10 to 59 fermions held together by a power-law potential in two dimensions

N identical fermions move in the two-dimensional continuum at zero total momentum, with H = Σpᵢ²/2m + Σv(rᵢⱼ) over all pairs and v(r) = r^(5/2). Units are ħ = m = 1. They have four spin states. Bound the bottom E of the spectrum when these hold 3 + 3 + 2 + 2, 5 + 5 + 4 + 4, 8 + 8 + 8 + 7 or 15 + 15 + 15 + 14 particles.

Bounds are rounded outwards (lower ones down, upper ones up), with each boson energy in the summary rounded up. Gaps come from the printed numbers.

Pairs. At zero total momentum H is the sum over pairs of ap² + v with a = 2/N (Hall–Post), so an even pair is above that operator's lowest even level, and an odd pair above its lowest odd one. Even pairs outnumber odd ones by at most Σ(column − row) over the Young diagram whose columns are the spin populations.
Stars. H is also half the sum, over each choice of a central particle, of the others moving independently around it in ap² + v with a = 1/(N − 1) (Lévy-Leblond). They must fill its levels by Pauli's rule. Let Fₙ be the sum of the lowest n states; labels such as 1p count the levels within a partial wave. A spin state with n particles then contributes [(N − n)Fₙ + nFₙ₋₁]/2.
Upper bounds come from determinants of oscillator orbitals, the lowest being exp(−r²/2s), filled in the order x, y, xx, xy, …. With Q quanta, their internal kinetic energy is (Q + (N − 1))/2s, and their potential energy is a sum of Talmi integrals Iₖ, the means of v in the densities r²ᵏ exp(−r²/2s). As v is convex in r², any tangent α + λr² lies below it, and that solvable problem bounds E from the same side (envelope theory).

N = 3 + 3 + 2 + 2. At a = 1/5 the even and odd levels are at least 0.858 and 1.809. The diagram gives 5, so at least 20 of the 45 pairs are odd, and E ≥ 25 × 0.858 + 20 × 1.809 ≥ 57.63. At a = 1/9 the lowest states are at or above 0.619 (1s) and 1.305 (1p ×2), so E ≥ 7 F₃ + 11 F₂ + 2 F₁ = 7 × 3.229 + 11 × 1.924 + 2 × 0.619 ≥ 45.00. The determinant has Q = 6 and ⟨H⟩ = 7.5/s + (87/4)I₀ + (33/2)I₁ + (27/4)I₂. At s = 0.2, I₀, I₁, … ≈ 0.3604, 0.8109, 1.318, so ⟨H⟩ ≈ 37.500 + 30.115 and E ≤ 67.62. The tangent at r = 0.835 has α ≈ −0.15928 and λ ≈ 1.1422, so E ≥ 45α + 15√(20λ) ≥ 64.52.

N = 5 + 5 + 4 + 4. At a = 1/9 the even and odd levels are at least 0.619 and 1.305. The diagram gives −7, so at least 80 of the 153 pairs are odd, and E ≥ 73 × 0.619 + 80 × 1.305 ≥ 149.5. At a = 1/17 the lowest states are at or above 0.434 (1s), 0.916 (1p ×2) and 1.425 (1d ×2), so E ≥ 13 F₅ + 19 F₄ + 4 F₃ = 13 × 5.116 + 19 × 3.691 + 4 × 2.266 ≥ 145.7. The determinant has Q = 20 and ⟨H⟩ = 18.5/s + (1719/32)I₀ + (477/8)I₁ + (189/16)I₂ + (117/8)I₃ + (423/32)I₄. At s = 0.149, I₀, I₁, … ≈ 0.2495, 0.5613, 0.9121, 1.292, 1.696, so ⟨H⟩ ≈ 124.2 + 99.0 and E ≤ 223.2. The tangent at r = 0.825 has α ≈ −0.15455 and λ ≈ 1.1354, so E ≥ 153α + 37√(36λ) ≥ 212.9.

N = 8 + 8 + 8 + 7. At a = 2/31 the even and odd levels are at least 0.4578 and 0.9651. The diagram gives −60, so on average at least 262.5 of the 465 pairs are odd, and E ≥ 202.5 × 0.4578 + 262.5 × 0.9651 ≥ 346.0. At a = 1/30 the lowest states are at or above 0.3172 (1s), 0.6687 (1p ×2), 1.0396 (1d ×2), 1.0605 (2s) and 1.4242 (1f ×2), so E ≥ 34.5 F₈ + 24 F₇ + 3.5 F₆ = 34.5 × 7.6427 + 24 × 6.2185 + 3.5 × 4.7943 ≥ 429.6. The determinant has Q = 53 and ⟨H⟩ ≈ 41.5/s + 4381.2 s^(5/4). At s = 0.114, ⟨H⟩ ≈ 364.04 + 290.22 and E ≤ 654.3. The tangent at r = 0.813 has α ≈ −0.1490 and λ ≈ 1.127, so E ≥ 465α + 83√(62λ) ≥ 624.5.

N = 15 + 15 + 15 + 14. At a = 2/59 the even and odd levels are at least 0.3201 and 0.6750. The diagram gives −319, so at least 1015 of the 1711 pairs are odd, and E ≥ 696 × 0.3201 + 1015 × 0.6750 ≥ 907. At a = 1/58 the lowest states are at or above 0.2199 (1s), 0.4636 (1p ×2), 0.7208 (1d ×2), 0.7353 (2s), 0.9874 (1f ×2), 1.0080 (2p ×2), 1.2614 (1g ×2), 1.2855 (2d ×2) and 1.2953 (3s), so E ≥ 66 F₁₅ + 45 F₁₄ + 7 F₁₃ = 66 × 13.7039 + 45 × 12.4086 + 7 × 11.1231 ≥ 1540. The determinant has Q = 156 and ⟨H⟩ ≈ 107/s + 23054 s^(5/4). At s = 0.0832, ⟨H⟩ ≈ 1286.1 + 1030.1 and E ≤ 2317. The tangent at r = 0.801 has α ≈ −0.1436 and λ ≈ 1.119, so E ≥ 1711α + 214√(118λ) ≥ 2213.

Summary. The first bound puts every pair in the even level. The gap is between the best lower bound and the upper one, relative to the trial state's kinetic energy.
N | no Pauli rule | parity | stars | envelope | upper bound | gap
3 + 3 + 2 + 2 | 38.61 | 57.63 | 45.00 | 64.52 | 67.62 | 8.3% (envelope)
5 + 5 + 4 + 4 | 94.7 | 149.5 | 145.7 | 212.9 | 223.2 | 8.3% (envelope)
8 + 8 + 8 + 7 | 212.8 | 346.0 | 429.6 | 624.5 | 654.3 | 8.2% (envelope)
15 + 15 + 15 + 14 | 547 | 907 | 1540 | 2213 | 2317 | 8.1% (envelope)
Subtracting the energy of a Gaussian state of as many bosons proves that antisymmetry costs at least 64.52 − 38.67 = 25.85 for N = 10, 212.9 − 94.9 = 118.0 for N = 18, 624.5 − 213.2 = 411.3 for N = 31 and 2213 − 549 = 1664 for N = 59.